Critical couplings of the finite-range well (1 − 2r)², from Birman–Schwinger traces

In the continuum in three dimensions, H = −∇² − g v(r) (ħ = 1, mass ½), with v(r) = (1 − 2r)² for r < 1 and v = 0 beyond. Bound states with ℓ = 0 appear at couplings g₁ < g₂ < …. Bound the first two from the sums Tₙ = Σⱼ gⱼ⁻ⁿ, then repeat for ℓ = 1 and for ℓ = 2.

Bounds are rounded outwards (lower ones down, upper ones up). Percentages come from the printed numbers.

At zero energy the radial function is f, with f″ + 2f′/r = −g v f and f(0) = 1. It joins 1/r at r = 1 when the Jost function D(g) = f(1) + f′(1) vanishes. In f = Σ(−g)ⁿfₙ, with f₀ = 1, the step from v fₙ to fₙ₊₁ turns r^p into r^(p+2)/((p + 2)(p + 3)). With D = Σ(−g)ⁿdₙ, so that dₙ₊₁ = ∫₀¹ r v fₙ dr:

v f₀ = 1 − 4r + 4r²
f₁ = r²/6 − r³/3 + r⁴/5
d₁ = 1/2 − 4/3 + 1 = 1/6 ≈ 0.1666667
v f₁ = r²/6 − r³ + 11r⁴/5 − 32r⁵/15 + 4r⁶/5
f₂ = r⁴/120 − r⁵/30 + 11r⁶/210 − 4r⁷/105 + r⁸/90
d₂ = 1/24 − 1/5 + 11/30 − 32/105 + 1/10 = 1/280 ≈ 0.003571429
v f₂ = r⁴/120 − r⁵/15 + 23r⁶/105 − 8r⁷/21 + 47r⁸/126 − 62r⁹/315 + 2r¹⁰/45
f₃ = r⁶/5040 − r⁷/840 + 23r⁸/7560 − 4r⁹/945 + 47r¹⁰/13860 − 31r¹¹/20790 + r¹²/3510
d₃ = 1/720 − 1/105 + 23/840 − 8/189 + 47/1260 − 62/3465 + 1/270 = 1/33264 ≈ 0.00003006253
v f₃ = r⁶/5040 − r⁷/504 + 13r⁸/1512 − 4r⁹/189 + 193r¹⁰/5940 − 19r¹¹/594 + 17r¹²/858 − 64r¹³/9009 + 2r¹⁴/1755
f₄ = r⁸/362880 − r⁹/45360 + 13r¹⁰/166320 − r¹¹/6237 + 193r¹²/926640 − 19r¹³/108108 + 17r¹⁴/180180 − 4r¹⁵/135135 + r¹⁶/238680
d₄ = 1/7413120 ≈ 1.348960×10⁻⁷

Decimals are shown rounded, and later steps use unrounded values. D is the determinant Π(1 − g/gⱼ) of a positive kernel, so T₁ = d₁, T₂ = d₁T₁ − 2d₂, and so on by Newton's identities:

T₂ = 1/36 − 1/140 = 13/630 ≈ 0.020634921
T₃ = 13/3780 − 1/1680 + 1/11088 = 61/20790 ≈ 0.0029341029
T₄ = 61/124740 − 13/176400 + 1/199584 − 1/1853280 = 361/859950 ≈ 0.00041979185

Positivity means Tₙ^(−1/n) < g₁ < Tₙ₋₁/Tₙ. By Bonferroni's inequalities, the first zero of D cut off at order n is a lower bound for odd n and an upper one for even n. A validated node count gives 6.9862710 < g₁ < 6.9862711, and brackets give each printed bound's relative error, from the middle of that interval.

n | Tₙ^(−1/n) | Tₙ₋₁/Tₙ | zero at order n
1 | 6.00 (14%) | none | 6.00 (14%)
2 | 6.961 (0.36%) | 8.08 (16%) | 7.072 (1.2%)
3 | 6.9851 (0.017%) | 7.033 (0.67%) | 6.9836 (0.038%)
4 | 6.986207 (0.00092%) | 6.9895 (0.046%) | 6.986323 (0.00074%)

Four traces also define a 2×2 Ritz problem, (T₁ − gT₂)(T₃ − gT₄) = (T₂ − gT₃)², or g² − (463155/2626)g + 239085/202 = 0. Its roots G₁ ≈ 6.98756 and G₂ ≈ 169.39 give g₁ ≤ 6.9876, 2.4 times closer than T₃/T₄, and g₂ ≤ 169.4. Taking G₂⁻⁴ ≈ 1.21×10⁻⁹ out of T₄ raises that trace's bound from 6.986207 to g₁ ≥ 6.986212, which removes 7.8% of its error. Taking G₁⁻² ≈ 0.0204809 out of T₂ gives g₂ ≥ 80.5, which is 11% below the node count's g₂ ≈ 90.524.

For ℓ = 1, the divisor is (p + 2)(p + 5) and D = f(1) + f′(1)/3:
v f₀ = 1 − 4r + 4r²
f₁ = r²/10 − 2r³/9 + r⁴/7
d₁ = 1/6 − 4/9 + 1/3 = 1/18 ≈ 0.05555556
v f₁ = r²/10 − 28r³/45 + 451r⁴/315 − 92r⁵/63 + 4r⁶/7
f₂ = r⁴/280 − 7r⁵/450 + 451r⁶/17010 − 46r⁷/2205 + r⁸/154
d₂ = 1/120 − 28/675 + 451/5670 − 92/1323 + 1/42 = 527/793800 ≈ 0.0006638952
d₃ = 57917/15560067600, d₄ ≈ 1.226365×10⁻⁸
T₂ = 1/324 − 527/396900 = 349/198450 ≈ 0.001758629
T₃ = 349/3572100 − 527/14288400 + 57917/5186689200 = 93341/1296672300 ≈ 0.00007198503
T₄ ≈ 3.999169×10⁻⁶ − 1.167546×10⁻⁶ + 2.067864×10⁻⁷ − 4.905460×10⁻⁸ ≈ 2.989355×10⁻⁶
Then g² − 524.1527g + 12033.54 = 0, so 24.04950 ≤ g₁ ≤ 24.063 and, from T₂, 178 ≤ g₂ ≤ 501.

For ℓ = 2, the divisor is (p + 2)(p + 7) and D = f(1) + f′(1)/5:
v f₀ = 1 − 4r + 4r²
f₁ = r²/14 − r³/6 + r⁴/9
d₁ = 1/10 − 4/15 + 1/5 = 1/30 ≈ 0.03333333
v f₁ = r²/14 − 19r³/42 + 67r⁴/63 − 10r⁵/9 + 4r⁶/9
f₂ = r⁴/504 − 19r⁵/2100 + 67r⁶/4158 − 5r⁷/378 + r⁸/234
d₂ = 1/280 − 19/1050 + 67/1890 − 2/63 + 1/90 = 11/37800 ≈ 0.0002910053
v f₂ = r⁴/504 − 107r⁵/6300 + 3131r⁶/51975 − 1691r⁷/14850 + 6575r⁸/54054 − 172r⁹/2457 + 2r¹⁰/117
f₃ = r⁶/33264 − 107r⁷/529200 + 3131r⁸/5405400 − 1691r⁹/1871100 + 263r¹⁰/324324 − 43r¹¹/108108 + r¹²/11934
d₃ = 4259/3405402000 ≈ 1.250660×10⁻⁶
d₄ ≈ 3.276606×10⁻⁹
T₂ = 1/900 − 11/18900 = 1/1890 ≈ 0.0005291005
T₃ = 1/56700 − 11/1134000 + 4259/1135134000 = 3317/283783500 ≈ 0.00001168849
T₄ ≈ 3.896163×10⁻⁷ − 1.539711×10⁻⁷ + 4.168867×10⁻⁸ − 1.310643×10⁻⁸ ≈ 2.642274×10⁻⁷
Then g² − 824.3512g + 34463.94 = 0, so 44.1069 ≤ g₁ ≤ 44.175 and, from T₂, 245 ≤ g₂ ≤ 781.

In these two cases node counts give g₁ ≈ 24.05021 and 44.1114, and g₂ ≈ 246.05 and 315.27, so g₂/g₁ goes from 13.0 to 10.2 and 7.15. Bargmann's 1/T₁ now falls short of g₁ by 25% and 32%, and T₂^(−1/2) by 0.85% and 1.4%. Since 44.175 < 80.5, the first ℓ = 2 level binds before the second ℓ = 0 level.